Casimir inequalities for a spin-(3/2, 3/2, ½) Heisenberg strip with three sites, one square and three hexagons per cell

Each cell n ∈ ℤ has spins aₙ, bₙ and cₙ of lengths 3/2, 3/2 and ½ (ħ = 1), and

H = Σₙ [aₙ·bₙ + 2 (aₙ·cₙ + cₙ·bₙ₊₁) + bₙ·cₙ₊₁ + cₙ·aₙ₊₂].

Bound the ground-state energy per cell, e, in exact rationals by adding angular momenta.

Bounds and percentage ranges are rounded outwards (lower ends down, upper ends up), but a fraction's decimal after ≈ is rounded to the nearest. The gap and percentages come from the printed bounds.

Averaged over n, let x = ⟨aₙ·bₙ⟩, y = ⟨aₙ·cₙ + cₙ·bₙ₊₁⟩/2 and z = ⟨bₙ·cₙ₊₁ + cₙ·aₙ₊₂⟩/2, so that e = x + 4y + 2z. A block here is two groups of spins, with one coupling inside each and one between them. The pairs in a group of total length A add up to [A(A + 1) − Σs(s + 1)]/2, and groups of lengths A ≥ B have a scalar product in [−B(A + 1), AB]. A block's lowest level, averaged over its images under the lattice's symmetries, is a linear inequality on the means, and a linear program combines these.

Single bonds give x ≥ −15/4, y ≥ −5/4 and z ≥ −5/4, so e ≥ −15/4 − 5 − 5/2 = −45/4 = −11.25.

Blocks of three spins:
- a₁·(b₁ + c₁) ≥ −3/2×(2 + 1), so x + y ≥ −9/2 (the last optimum had −5).
- c₁·(a₁ + b₂) ≥ −½×(3 + 1), so y ≥ −1 (was −5/4).
- c₂·(b₁ + a₄) ≥ −½×(3 + 1), so z ≥ −1 (was −5/4).
Then e = (x + y) + 3y + 2z ≥ −9/2 − 3 − 2 = −19/2 = −9.5. An optimal point is x = −7/2, y = −1, z = −1.

Blocks of four spins:
- b₂·(c₁ + a₂ + c₃) ≥ −3/2×(5/2 + 1), so x + y + z ≥ −21/4 (was −11/2).
- c₁·(a₁ + b₂ + a₃) ≥ −½×(9/2 + 1), so 2y + z ≥ −11/4 (was −3).
Then e = (x + y + z) + y + (2y + z) ≥ −21/4 − 1 − 11/4 = −9. An optimal point is x = −7/2, y = −1, z = −3/4. Such blocks of five or six gain nothing in x, y and z alone.

All two-group blocks of up to six among nine consecutive spins (ordered a₁, b₁, c₁, a₂, …), with 16 unknowns, stay at −9.

From above, take products of blocks in which two groups at full length are coupled to their least total spin. The projection theorem gives the moments, and a bond between blocks has their product. Periods of 1, 2 and 3 cells were searched.
- Single spins, repeated every two cells: point a₁, b₂, c₂ up and b₁, c₁, a₂ down. Then x = −9/4, y = −3/4 and z = −3/4, so e ≤ −27/4 = −6.75.
- Pairs: nothing lower was found.
- Up to five spins, repeated every two cells: couple a₁ + b₂ (spin 3) with c₁ to total spin 5/2, pointing up, so that, for example, ⟨a₁·c₁⟩ = −1, ⟨aᶻ₁⟩ = 10/7 and ⟨cᶻ₁⟩ = −5/14; likewise a₂ + b₃ with c₂, pointing down. Then x = −100/49, y = −1 and z = −25/49, so e ≤ −346/49 ≈ −7.0612.

Numerically, locally translation-invariant density matrices on 7 spins certify e ≥ −8.576 (2 s for the best cluster tried), and a matrix-product state of bond dimension 32 certifies e ≤ −8.099 (2 s). The gap between the rational bounds −9 and −346/49 is 1.94, about 24% of |e| ≈ 8.099. By the numerical bounds, the rational lower bound's own error is 21 to 47% of that gap.

The matrix-product state has x = −3.068, y = −0.907 and z = −0.702 (uncertified). Its excess over −9, which includes its own error, is the sum of each inequality's slack times its multiplier:

inequality | slack | multiplier | product
x + y + z ≥ −21/4 | 0.573 | 1 | 0.573
y ≥ −1 | 0.093 | 1 | 0.093
2y + z ≥ −11/4 | 0.234 | 1 | 0.234

These products, from the rounded means, add up to 0.900.

With coupling J on the x and z bonds, e = Jx + 4y + 2Jz. Other blocks then matter too:
- c₂·(b₁ + a₂ + b₃ + a₄) ≥ −½×(6 + 1), so y + z ≥ −7/4.
- b₁·(a₁ + c₂) ≥ −3/2×(2 + 1), so x + z ≥ −9/2.

J | optimal x, y, z | e ≥
0 to 2 | −7/2, −1, −3/4 | −4 − 5J
2 to 8 | −7/2, −3/4, −1 | −3 − (11/2)J